Gap between bands 1 and 2 of a Dirac cone in a hexagonal superlattice with plane group p31m

In the infinite plane, H = σ·p + U + mσz with p = −i∇ and

U = −0.3 C₁ + 0.1 C₂
m = 0.2
C₁ = cos x + cos y + cos(x − y)
C₂ = sin(3x − 2y) + sin(3x − y) − sin(2x − 3y) − sin(2x + y) − sin(x − 3y) − sin(x + 2y)

The coordinates are the phases of the reciprocal basis vectors b₁ and b₂, the second anticlockwise of the first, and energies are in units of ħ|b₁| times the cone's velocity. Reciprocal vectors G = (h, j) have integer entries, and |G|² = h² + hj + j². Number the bands in order as …, −1, 1, …, continuing from the bare cones. Bound Δ = min E₂(k) − max E₁(k).

Bounds, including those on ‖W‖ and |k| below, are rounded outwards (lower ones down, upper ones up). Percentages and bounds on Δ come from the printed numbers.

Subdivision bounds the two entries of W = U + mσz: −0.75 ≤ 0.2 − 0.3 C₁ + 0.1 C₂ ≤ 0.71 and −1.15 ≤ −0.2 − 0.3 C₁ + 0.1 C₂ ≤ 0.31. So ‖W‖ ≤ 1.15.

H has no lowest level, so a truncated matrix A gives no bound by itself. In the window |E| < 0.85, and for |k| ≤ 0.578, an omitted wave keeps a margin d = |G| − 0.578 − 1.15 − 0.85. If every d is positive, the omitted block of H − E has an inverse between ±1/d, even while W is being switched on. So by the Schur complement, with N states kept, bands 1 and 2 lie between levels N/2 + 1 and N/2 + 2 of A − R and the same levels of A + R, where R = Σ W|p⟩⟨p|W/d over the omitted states. A bound counts only if it falls inside the window. Where a coarse search puts the edges:

states | least d | E₁ at K, in A | certified | E₂ at M, in A | certified
14 | (√3 − 0.578) − 2 ≈ −0.85 | 0.4224 | no bound | 0.5612 | no bound
38 | (√7 − 0.578) − 2 ≈ 0.07 | 0.3687 | [−0.26, 0.59] | 0.4947 | [−0.03, 0.83]
86 | (√13 − 0.578) − 2 ≈ 1.03 | 0.3611 | [0.354, 0.368] | 0.4856 | [0.479, 0.492]
170 | (√25 − 0.578) − 2 ≈ 2.42 | 0.35891 | [0.35884, 0.35897] | 0.48374 | [0.48367, 0.48380]

In A, E₁ is too high with 14, 38 or 86 states, and E₂ is too high with 14, 38 or 86 states. The lattice's symmetries, with the spin turned to match and time reversed for each reflection, leave 1/6 of the zone, a quadrilateral with corners Γ = (0, 0), M = (1/2, 0), M′ = (0, 1/2) and K = (1/3, 1/3).

k | bare cones | E₁ | E₂
Γ | 0, 1.00 | [0.114, 0.115] | [0.731, 0.732]
M | 0.50, 0.50 | [0.342, 0.343] | [0.483, 0.484]
K | 0.58, 0.58 | [0.358, 0.359] | [0.498, 0.499]

A is affine in k. On a triangle, the top Ritz value of A + R in the centre's states up to band 1 is convex, and so greatest at a corner. Six triangles give E₁ ≤ 0.396:

corners | top Ritz value there
Γ, (0, 1/4), (1/6, 1/6) | 0.119, 0.223, 0.249
Γ, (1/4, 0), (1/6, 1/6) | 0.119, 0.223, 0.249
(0, 1/4), M′, (1/6, 1/6) | 0.225, 0.384, 0.249
(1/6, 1/6), M′, K | 0.275, 0.366, 0.396
(1/6, 1/6), M, K | 0.275, 0.366, 0.396
(1/4, 0), M, (1/6, 1/6) | 0.225, 0.384, 0.249

For E₂, add to A − R a large multiple of the projector on the centre's states up to band 1. By its rank, the least eigenvalue is still at most the level that bounds E₂. That is concave, and so least at a corner. Six triangles give E₂ ≥ 0.442:

corners | least eigenvalue there
Γ, (0, 1/4), (1/6, 1/6) | 0.722, 0.597, 0.575
Γ, (1/4, 0), (1/6, 1/6) | 0.722, 0.597, 0.575
(0, 1/4), M′, (1/6, 1/6) | 0.595, 0.442, 0.574
(1/6, 1/6), M′, K | 0.551, 0.453, 0.467
(1/6, 1/6), M, K | 0.551, 0.453, 0.467
(1/4, 0), M, (1/6, 1/6) | 0.594, 0.442, 0.574

Conversely, E₁ ≥ 0.35884 at K and E₂ ≤ 0.48380 at M, so Δ ≤ 0.12496. The slack is the distance to that, as a share of its size. Now bisect the worst cell repeatedly, each half keeping its parent's bound if that is better.

triangles | max E₁ ≤ | min E₂ ≥ | Δ ≥ | slack | time
6 + 6 | 0.396 | 0.442 | 0.046 | 63% | 0.6 s
24 + 24 | 0.367 | 0.477 | 0.110 | 12% | 2.7 s
100 + 100 | 0.35897 | 0.48367 | 0.12470 | 0.21% | 11 s

So 0.12470 ≤ Δ ≤ 0.12496. Discarding the cells whose bounds rule them out puts the maximum within 0.019 of K and the minimum within 0.037 of M, up to symmetry, so the gap is indirect.